Handy–Bessis bounds for the potential x⁴ on x > 0

A particle is held in x > 0 by a hard wall, where ψ = 0. It has H = p² + V, with V = x⁴ and ħ = 2m = 1. Bound the lowest level, E₀.

Bounds are rounded outwards (lower ones down, upper ones up). Widths come from the printed numbers.

The lowest state has no node, so μₜ = ∫xᵗψ dx are the moments of a positive measure. For a test function h, (H − E)h = R with
  R = −h″ + (x⁴ − E)h.
At E = E₀, ∫Rψ dx = −σh(0), where σ = |ψ′| at x = 0. Taking h = xᵗ gives
  μₜ₊₄ − Eμₜ − t(t − 1)μₜ₋₂ + σδₜ₀ = 0
With μ₀ = 1, in terms of E, μ₁, μ₂, μ₃ and μ₄,
  σ = E − μ₄
  μ₅ = Eμ₁
  μ₆ = 2 + Eμ₂
  μ₇ = 6μ₁ + Eμ₃

Their Hankel matrix must be positive, also when weighted by x. For instance,
  μ₃μ₅ − μ₄² = Eμ₁μ₃ − μ₄² ≥ 0
  μ₄μ₆ − μ₅² = 2μ₄ − E²μ₁² + Eμ₂μ₄ ≥ 0
Where that fails, some h has R > 0 and is not negative at a wall, which the integral above forbids at E₀. At E = 3,
  h = x⁴ − 2x³ − 4x² + 8.6x + 0.1
  h″ = 12x² − 12x − 8
  R = x⁸ − 2x⁷ − 4x⁶ + 8.6x⁵ − 2.9x⁴ + 6x³ − 13.8x + 7.7
R is positive for x > 0, with minimum 0.059 at x ≈ 0.814. As h > 0 too, the local energy E + R/h exceeds E, and E₀ > 3 (Barta).
At E = 4.1,
  h = x⁶ − 25x⁴ + 62x³ − 23x² − 34.1x + 0.01
  h″ = 30x⁴ − 300x² + 372x − 46
  R = x¹⁰ − 25x⁸ + 62x⁷ − 27.1x⁶ − 34.1x⁵ + 72.51x⁴ − 254.2x³ + 394.3x² − 232.19x + 45.959
R is positive for x > 0, with minimum 0.071 at x ≈ 0.518. Here h(0) = 0.01, and h changes sign at x ≈ 2.93×10⁻⁴ and 2.02. Kept only where h < 0, so that hR < 0, the test function is a trial state of energy below E, so E₀ < 4.1.
The table has the best bounds found as more moments are used, each with an exactly checked h. Diagonalization guides the search for E. The interval's width is relative to the first excitation energy, E₁ − E₀ ≈ 7.85.

moments up to | matrix size | E₀ | width | seconds
x⁴ | 3 | ≥ −0.1 | — | 0.02
x⁶ | 4 | ≥ −0.1 | — | 0.02
x⁸ | 5 | ≥ 3.1 | — | 0.02
x¹⁰ | 6 | [3.32, 4.05] | 0.093 | 0.02
x¹² | 7 | [3.753, 3.92] | 0.021 | 0.03
x¹⁴ | 8 | [3.778, 3.810] | 0.0041 | 0.04
x¹⁶ | 9 | [3.7976, 3.8035] | 7.5×10⁻⁴ | 0.05
x²⁰ | 11 | [3.79960, 3.79979] | 2.4×10⁻⁵ | 0.07
x²⁴ | 13 | [3.7996703, 3.7996759] | 7.1×10⁻⁷ | 0.09
x²⁸ | 15 | [3.79967292, 3.79967310] | 2.3×10⁻⁸ | 0.1

With moments up to x¹⁰: without the matrix weighted by x, only E₀ ≥ 0.8 is found. Any positive factor may multiply both the measure and the test function, which changes the recursion. With moments up to x¹⁰, and factors scaled to the diagonalized state's size:

factor | E₀ | width
exp(−0.7x) | [3.45, 4.00] | 0.070
exp(−2x) | [3.67, 4.6] | 0.12
exp(−4x) | [3.2, 4.09] | 0.11
exp(−0.3x²) | [3.66, 3.90] | 0.031
exp(−x²) | [3.72, 3.815] | 0.012
exp(−2x²) | [−3.5, 4.6] | 1.0

With the factor exp(−x²),
  R = −h″ + 4xh′ + (x⁴ − 4x² + 2 − E)h
  μₜ₊₄ − 4μₜ₊₂ + [2(2t + 1) − E]μₜ − t(t − 1)μₜ₋₂ + σδₜ₀ = 0
At E = 3.7,
  h = x⁶ − 6x⁵ + 7x⁴ + 10x³ − x² + 33.5x + 0.02
  h′ = 6x⁵ − 30x⁴ + 28x³ + 30x² − 2x + 33.5
  h″ = 30x⁴ − 120x³ + 84x² + 60x − 2
  R = x¹⁰ − 6x⁹ + 3x⁸ + 34x⁷ − 6.7x⁶ − 116.3x⁵ + 74.12x⁴ + 89x³ − 90.38x² + 17.05x + 1.966
R is positive for x > 0, with minimum 0.062 at x ≈ 0.571. Also h > 0, so E₀ > 3.7.
At E = 3.82,
  h = x⁶ + 3x⁵ − 6x⁴ − 11.3x³ − 2x² − 44.3x + 0.001
  h′ = 6x⁵ + 15x⁴ − 24x³ − 33.9x² − 4x − 44.3
  h″ = 30x⁴ + 60x³ − 72x² − 67.8x − 4
  R = x¹⁰ + 3x⁹ − 10x⁸ − 23.3x⁷ + 44.18x⁶ + 55.44x⁵ − 107.079x⁴ + 2.166x³ + 59.636x² − 28.774x + 3.99818
R is positive for x > 0, with minimum 0.0046 at x ≈ 0.883. Here h(0) = 0.001, and h changes sign at x ≈ 2.26×10⁻⁵ and 2.49, so E₀ < 3.82.

moments up to | E₀ with this factor | width | seconds
x⁴ | ≥ −2.1 | — | 0.02
x⁶ | ≥ 1.9 | — | 0.02
x⁸ | [3.56, 4.17] | 0.078 | 0.02
x¹⁰ | [3.72, 3.815] | 0.012 | 0.03
x¹² | [3.7984, 3.810] | 0.0015 | 0.03
x¹⁴ | [3.7986, 3.80008] | 1.9×10⁻⁴ | 0.04
x¹⁶ | [3.79957, 3.79973] | 2.0×10⁻⁵ | 0.04
x²⁰ | [3.7996707, 3.79967330] | 3.3×10⁻⁷ | 0.07

Together, these bounds put E₀ in [3.79967292, 3.79967310].